# Bounds from the two-particle reduced Hamiltonian: 5 electrons in 4 orbitals of Mn(NO)(CO)₃⁺

Mn(NO)(CO)₃⁺, tetrahedral at the metal. Bond lengths in Å: Mn–N 1.70. We keep 5 electrons in 4 localized ROHF/6-31G orbitals of the doublet, and freeze the other 76. Filled in the mean field: 1 = d(Mn), 2 = π(Mn–N). Half filled: 3 = d′(Mn). Empty: 4 = π*(Mn–N).

H = Σ h_pq E_pq + ½ Σ (pq|rs) (E_pq E_rs − δ_qr E_ps), where E_pq = a†_p↑ a_q↑ + a†_p↓ a_q↓. It is defined by these rounded integrals, in units of 10 millihartree, with h_pq = h_qp and (pq|rs) = (qp|rs) = (rs|pq). Any others are zero.
h11 = −286, h22 = −221, h33 = −277, h44 = −266, h12 = 5, h14 = 2, h24 = −29
(11|11) = 77, (11|22) = 33, (11|33) = 70, (11|44) = 67, (22|22) = 55, (22|33) = 34, (22|44) = 40, (33|33) = 74, (33|44) = 67, (44|44) = 70
(13|13) = 3, (14|14) = 3, (23|23) = 1, (24|24) = 9, (34|34) = 2
(11|24) = 13, (22|12) = −1, (22|24) = −9, (33|14) = −1, (33|24) = 12, (44|24) = 11
(12|14) = 1, (12|24) = 1, (13|34) = 1, (23|34) = 1

Proved bounds are rounded outwards, and the gaps between them come from the printed numbers. Means, estimates and other approximate numbers below are rounded one at a time, so a list of them can miss its exact total in the last digit, and one that shows as zero may just be small. The bounds and gains that are used to compare choices come from unrounded coefficients, so a proof with rounded ones can differ from them. Choices that are combined are tuned again together, so their gains do not simply add.

The aim is to bound the lowest energy E of 5 electrons from below, with a proof that diagonalizes only a two-particle matrix.

## A trial state

H is small enough to diagonalize numerically, so we use the ground state and its energy to choose a short trial state, allowing up to nine configurations and 36 determinants in all. For an upper bound, mix these configurations, where |22↑0⟩ means a†_1↑ a†_1↓ a†_2↑ a†_2↓ a†_3↑ acting on the vacuum, and so on:
φ1 = |22↑0⟩
φ2 = |20↑2⟩
φ3 = |2↑↑↓⟩ + |2↑↓↑⟩ − 2|2↓↑↑⟩
φ4 = |02↑2⟩
φ5 = |↑2↓↑⟩ − |↓2↑↑⟩
The determinant |22↑0⟩ has the energy −2·286 − 2·221 − 277 + 77 + 55 + 4·33 + 2·70 + 2·34 − 3 − 1 = −823. By the Slater–Condon rules, the lower triangle of ⟨φi|H + 823|φj⟩ is
φ1: 0
φ2: 9, 120
φ3: 6, −57, 252
φ4: 3, 0, 3, 38
φ5: 2, 1, −12, −1, 31
Take ψ = 20 φ1 − 2 φ2 − φ3 − φ4 − φ5. Then ⟨ψ|H + 823|ψ⟩ = −603 and ⟨ψ|ψ⟩ = 413, so E ≤ −823 − 603/413 ≤ −824.46.

## Putting every pair in the lowest pair state

Each of N particles belongs to N − 1 pairs, so H is the sum over all pairs of M/(N − 1), where M = h(1) + h(2) + (N − 1) v(1, 2) is Coleman's reduced Hamiltonian for two particles, and v is the repulsion. If M's lowest eigenvalue is m, then M − m is a sum of projectors on pair states, each of which contributes the square of an operator that removes a pair. There are N(N − 1)/2 pairs, so E ≥ N m/2.

Write s12 for the singlet pair state of orbitals 1 and 2, t12 for their triplets, and so on. The diagonal of M is 2 h_pp + (N − 1)(pp|pp) for s_pp, and h_pp + h_qq + (N − 1)((pp|qq) ± (pq|pq)) for s_pq and t_pq. All eigenvalues below include the off-diagonal elements too, and were bounded in exact arithmetic.

With N = 5 electrons, the diagonal is
s11 −264, s12 −375, s13 −271, s14 −272, s22 −222, s23 −358, s24 −291, s33 −258, s34 −267, s44 −252
t12 −375, t13 −295, t14 −296, t23 −366, t24 −363, t34 −283
Its lowest singlet and triplet eigenvalues are at least −383 and −379.38, so E ≥ −2.5·383 = −957.5.

The same can be done with the 3 holes. The completely filled state has the energy −616. Holes repel each other as electrons do, and their one-particle matrix is minus the Fock matrix of that state, h′_pq = −h_pq − Σ_r (2 (pq|rr) − (pr|rq)):
h′11 = −125, h′22 = −38, h′33 = −133, h′44 = −138, h′12 = −4, h′14 = 2, h′24 = −21

With N = 3 holes, the diagonal is
s11 −96, s12 −97, s13 −112, s14 −123, s22 34, s23 −101, s24 −78, s33 −118, s34 −133, s44 −136
t12 −97, t13 −124, t14 −135, t23 −105, t24 −114, t34 −141
Its lowest singlet and triplet eigenvalues are at least −140.32 and −141.25, so E ≥ −616 − 1.5·141.25 = −827.875.

Holes do better, so go on with holes. The bound is still about 3.4 below the upper bound.

## Limits on how the pairs can be distributed

From now on let s12 and t12 also stand for the mean numbers of hole pairs in those states, and n1 for the mean number of holes in orbital 1. Counting pairs gives 2 n1 = 2 s11 + Σ_q (s1q + t1q), over q ≠ 1. The bound lets all 3 pairs sit in one state, which fermions can't do. None of these quantities can be negative:
- 1.5 − Σ s, summed over all singlet states, which is half the excess of the total spin squared over its least value.
- 1 − n_p + s_pp, 2 − n_p − n_q + 2 s_pq and 6 − 3 n_p − 3 n_q + 2 t_pq, from squaring the operators that add a pair of holes (the D condition).
- n_p − 2 s_pp, n_p + s_pq − t_pq and 3 n_p − 3 s_pq − t_pq, from squaring the operators that flip a spin in p, or move a particle from p to q without or with a spin matrix (the G condition).
Subtracting any positive multiples of them from H only lowers it, and changes only the diagonal of M and a constant. Subtracting x s_pq or x t_pq lowers that element by 2x, and subtracting x n_p lowers each element by x for each of its particles in p.

Optimizing all 45 quantities together shows that they could raise the bound to about −825.63 (computed, not proved), and we look for a short proof that comes close to that. We add a few quantities at a time, and stop when the rest would close little of the gap to the upper bound.

## Round 1

The bound so far would be reached by about these numbers of pairs, after sharing out any under 0.1 among the rest:
t34 = 3
They imply n ≈ (0.00, 0.00, 1.50, 1.50), against (0.01, 0.03, 1.00, 1.96) in ψ. By itself a quantity can help only if it is negative for these numbers, and it can be used most heavily if it is nearly zero in ψ. Each table has a selection of the quantities not yet subtracted. Of those that are clearly negative, it has up to seven that are most negative compared with their effect on M, and any with Σ s. Of those that are clearly positive, it has the one that is smallest in ψ. The last column is what each quantity would add alone, with the best multiples (computed, not proved).

| quantity | for these numbers | in ψ | gain |
| --- | --- | --- | --- |
| 1.5 − Σ s | 1.50 | 0.00 | 0.0 |
| 1 − n3 + s33 | −0.50 | 0.00 | 0.5 |
| 1 − n4 + s44 | −0.50 | 0.01 | 0.5 |
| 2 − n3 − n4 + 2 s34 | −1.00 | 0.01 | 1.8 |
| n3 + s34 − t34 | −1.50 | 0.01 | 1.4 |
| n4 + s34 − t34 | −1.50 | 0.97 | 0.5 |

Optimizing these together, and leaving out those that add little, leads us to subtract
0.6(1.5 − Σ s) + 2.1(n3 + s34 − t34)

This leaves the constant 0.9 to pay, and the diagonal of M becomes
s11 −94.8, s12 −95.8, s13 −112.9, s14 −121.8, s22 35.2, s23 −101.9, s24 −76.8, s33 −121, s34 −138.1, s44 −134.8
t12 −97, t13 −126.1, t14 −135, t23 −107.1, t24 −114, t34 −138.9
Its lowest singlet and triplet eigenvalues are at least −139.17 and −139.22, so E ≥ −616 − 1.5·139.22 − 0.9 = −825.73.

## Where the slack is

As we saw, all the quantities together give about −825.63. They only change the diagonal of M. The full D, Q and G conditions, whose squares also mix different orbitals, would give about −824.59 with the same limit on the spin (both computed, not proved).

The lower bound is at most 1.27 below the upper bound. Evaluating each nonnegative part in ψ shows where that slack lies.

| part | slack |
| --- | --- |
| 0.6(1.5 − Σ s) | 0.00 |
| 2.1(n3 + s34 − t34) | 0.03 |
| the pairs above the lowest eigenvalue of M | 1.24 |

## Result

So −825.73 ≤ E ≤ −824.46 is proved for this Hamiltonian. The window is 1.27 wide (about 13 millihartree). Diagonalizing in floating point gives E ≈ −824.53, which isn't part of the proof.

# The same method for 4 electrons in 4 orbitals of para-benzyne

para-benzyne (C₆H₄, SMILES [c]1cc[c]cc1, with its heavy atoms numbered from the left). It lies in the yz plane. Bond lengths in Å: C4–C5, C1–C6 1.34; C5–C6 1.45. We keep 4 electrons in 4 localized RHF/6-31G* orbitals, and freeze the other 36. Filled in the mean field: 1 = πx(C1–C6–C5), 2 = sp(C1) − sp(C4). Empty: 3 = pz(C1) − pz(C4), 4 = πx*(C4–C5–C6).

H = Σ h_pq E_pq + ½ Σ (pq|rs) (E_pq E_rs − δ_qr E_ps), where E_pq = a†_p↑ a_q↑ + a†_p↓ a_q↓. It is defined by these rounded integrals, in units of 10 millihartree, with h_pq = h_qp and (pq|rs) = (qp|rs) = (rs|pq). Any others are zero.
h11 = −133, h22 = −117, h33 = −105, h44 = −90, h14 = −4, h23 = −8
(11|11) = 39, (11|22) = 27, (11|33) = 29, (11|44) = 34, (22|22) = 36, (22|33) = 37, (22|44) = 28, (33|33) = 38, (33|44) = 30, (44|44) = 43
(12|12) = 1, (14|14) = 6, (23|23) = 17, (24|24) = 1, (34|34) = 1
(11|14) = 4, (11|23) = 4, (44|14) = −4, (44|23) = −5
(14|23) = 3

The aim is to bound the lowest energy E of 4 electrons from below, with a proof that diagonalizes only a two-particle matrix.

## A trial state

H is small enough to diagonalize numerically, so we use the ground state and its energy to choose a short trial state, allowing up to nine configurations and 36 determinants in all. For an upper bound, mix these configurations, where |2200⟩ means a†_1↑ a†_1↓ a†_2↑ a†_2↓ acting on the vacuum, and so on:
φ1 = |2200⟩
φ2 = |2020⟩
φ3 = |0202⟩
φ4 = |↑↑↓↓⟩ − |↑↓↑↓⟩ − |↓↑↓↑⟩ + |↓↓↑↑⟩
The determinant |2200⟩ has the energy −2·133 − 2·117 + 39 + 36 + 4·27 − 2·1 = −319. By the Slater–Condon rules, the lower triangle of ⟨φi|H + 319|φj⟩ is
φ1: 0
φ2: 17, 36
φ3: 6, 0, 94
φ4: 12, 12, 12, 322
Take ψ = 50 φ1 − 19 φ2 − 3 φ3 − φ4. Then ⟨ψ|H + 319|ψ⟩ = −20608 and ⟨ψ|ψ⟩ = 2874, so E ≤ −319 − 20608/2874 ≤ −326.17.

## Putting every pair in the lowest pair state

All eigenvalues below include the off-diagonal elements too, and were bounded in exact arithmetic.

With N = 4 electrons, the diagonal is
s11 −149, s12 −166, s13 −151, s14 −103, s22 −126, s23 −60, s24 −120, s33 −96, s34 −102, s44 −51
t12 −172, t13 −151, t14 −139, t23 −162, t24 −126, t34 −108
Its lowest singlet and triplet eigenvalues are at least −168.63 and −174.27, so E ≥ −2·174.27 = −348.54.

The same can be done with the 4 holes. The completely filled state has the energy −46. Holes repel each other as electrons do, and their one-particle matrix is minus the Fock matrix of that state, h′_pq = −h_pq − Σ_r (2 (pq|rr) − (pr|rq)):
h′11 = −79, h′22 = −84, h′33 = −107, h′44 = −129, h′14 = 4, h′23 = 10

With N = 4 holes, the diagonal is
s11 −41, s12 −79, s13 −99, s14 −88, s22 −60, s23 −29, s24 −126, s33 −100, s34 −143, s44 −129
t12 −85, t13 −99, t14 −124, t23 −131, t24 −132, t34 −149
Its lowest singlet and triplet eigenvalues are at least −146.04 and −152, so E ≥ −46 − 2·152 = −350.

Electrons do better, so go on with electrons. The bound is still about 22.4 below the upper bound.

## Limits on how the pairs can be distributed

From now on let s12 and t12 also stand for the mean numbers of electron pairs in those states, and n1 for the mean number of electrons in orbital 1. Counting pairs gives 3 n1 = 2 s11 + Σ_q (s1q + t1q), over q ≠ 1. The bound lets all 6 pairs sit in one state, which fermions can't do. None of these quantities can be negative:
- 3 − Σ s, summed over all singlet states, which is half the excess of the total spin squared over its least value.
- 1 − n_p + s_pp, 2 − n_p − n_q + 2 s_pq and 6 − 3 n_p − 3 n_q + 2 t_pq, from squaring the operators that add a pair of electrons (the Q condition).
- n_p − 2 s_pp, n_p + s_pq − t_pq and 3 n_p − 3 s_pq − t_pq, from squaring the operators that flip a spin in p, or move a particle from p to q without or with a spin matrix (the G condition).
Subtracting x s_pq or x t_pq lowers that element by 3x, and subtracting x n_p lowers each element by x for each of its particles in p.

Optimizing all 45 quantities together shows that they could raise the bound to about −336.91 (computed, not proved), and we look for a short proof that comes close to that.

## Round 1

The bound so far would be reached by about these numbers of pairs, after sharing out any under 0.1 among the rest:
t12 = 5.73, t13 = 0.27
They imply n ≈ (2.00, 1.91, 0.09, 0.00), against (1.99, 1.75, 0.25, 0.01) in ψ. The last column is what each quantity would add alone, with the best multiples (computed, not proved).

| quantity | for these numbers | in ψ | gain |
| --- | --- | --- | --- |
| 3 − Σ s | 3.00 | 0.00 | 0.0 |
| 1 − n1 + s11 | −1.00 | 0.00 | 8.0 |
| 1 − n2 + s22 | −0.91 | 0.13 | 5.2 |
| 2 − n1 − n2 + 2 s12 | −1.91 | 0.00 | 1.9 |
| n1 + s12 − t12 | −3.73 | 0.25 | 3.7 |
| n2 + s12 − t12 | −3.82 | 0.01 | 3.8 |
| 2 − n1 − n3 + 2 s13 | −0.09 | 0.01 | 0.3 |
| n3 + s13 − t13 | −0.18 | 0.00 | 0.4 |

Optimizing these together, and leaving out those that add little, leads us to subtract
6.4(1 − n1 + s11) + (n1 + s12 − t12)

This leaves the constant 6.4 to pay, and the diagonal of M becomes
s11 −157.4, s12 −163.6, s13 −145.6, s14 −97.6, s22 −126, s23 −60, s24 −120, s33 −96, s34 −102, s44 −51
t12 −163.6, t13 −145.6, t14 −133.6, t23 −162, t24 −126, t34 −108
Its lowest singlet and triplet eigenvalues are at least −166.24 and −166.21, so E ≥ −2·166.24 − 6.4 = −338.88.

## Round 2

The bound so far would be reached by about these numbers of pairs, after sharing out any under 0.1 among the rest:
s11 = 0.91, s12 = 0.89, s22 = 0.76, s33 = 0.41, t12 = 2.84, t13 = 0.19
They imply n ≈ (1.91, 1.75, 0.34, 0.00).

| quantity | for these numbers | in ψ | gain |
| --- | --- | --- | --- |
| n3 − 2 s33 | −0.48 | 0.00 | 0.4 |
| n2 + s12 − t12 | −0.20 | 0.01 | 0.0 |
| 3 n2 − 3 s12 − t12 | −0.26 | 0.02 | 0.0 |
| 2 − n1 − n3 + 2 s13 | −0.25 | 0.01 | 0.1 |
| 6 − 3 n1 − 3 n3 + 2 t13 | −0.37 | 0.02 | 0.1 |
| 6 − 3 n1 − 3 n4 + 2 t14 | 0.26 | 0.00 | 0.0 |
| 2 − n2 − n3 + 2 s23 | −0.09 | 0.00 | 0.0 |
| 6 − 3 n2 − 3 n3 + 2 t23 | −0.26 | 0.00 | 0.0 |

Optimizing these together with the ones subtracted earlier, and leaving out those that add little, leads us to subtract, in all,
4.6(n3 − 2 s33) + 3.6(n2 + s12 − t12) + 2.6(3 n2 − 3 s12 − t12) + 9.5(2 − n2 − n3 + 2 s23)

This leaves the constant 19 to pay, and the diagonal of M becomes
s11 −149, s12 −155.3, s13 −146.1, s14 −103, s22 −129.8, s23 −114, s24 −121.9, s33 −58.6, s34 −97.1, s44 −51
t12 −155.3, t13 −146.1, t14 −139, t23 −159, t24 −127.9, t34 −103.1
Its lowest singlet and triplet eigenvalues are at least −159.08 and −159, so E ≥ −2·159.08 − 19 = −337.16.

## Where the slack is

As we saw, all the quantities together give about −336.91. They only change the diagonal of M. The full D, Q and G conditions, whose squares also mix different orbitals, would give about −326.39 with the same limit on the spin (both computed, not proved).

The lower bound is at most 10.99 below the upper bound.

| part | slack |
| --- | --- |
| 4.6(n3 − 2 s33) | 0.01 |
| 3.6(n2 + s12 − t12) | 0.03 |
| 2.6(3 n2 − 3 s12 − t12) | 0.05 |
| 9.5(2 − n2 − n3 + 2 s23) | 0.03 |
| the pairs above the lowest eigenvalue of M | 10.88 |
| rounding of the total and of the rows above | −0.01 |

## Result

So −337.16 ≤ E ≤ −326.17 is proved for this Hamiltonian. The window is 10.99 wide (about 110 millihartree). Diagonalizing in floating point gives E ≈ −326.30, which isn't part of the proof.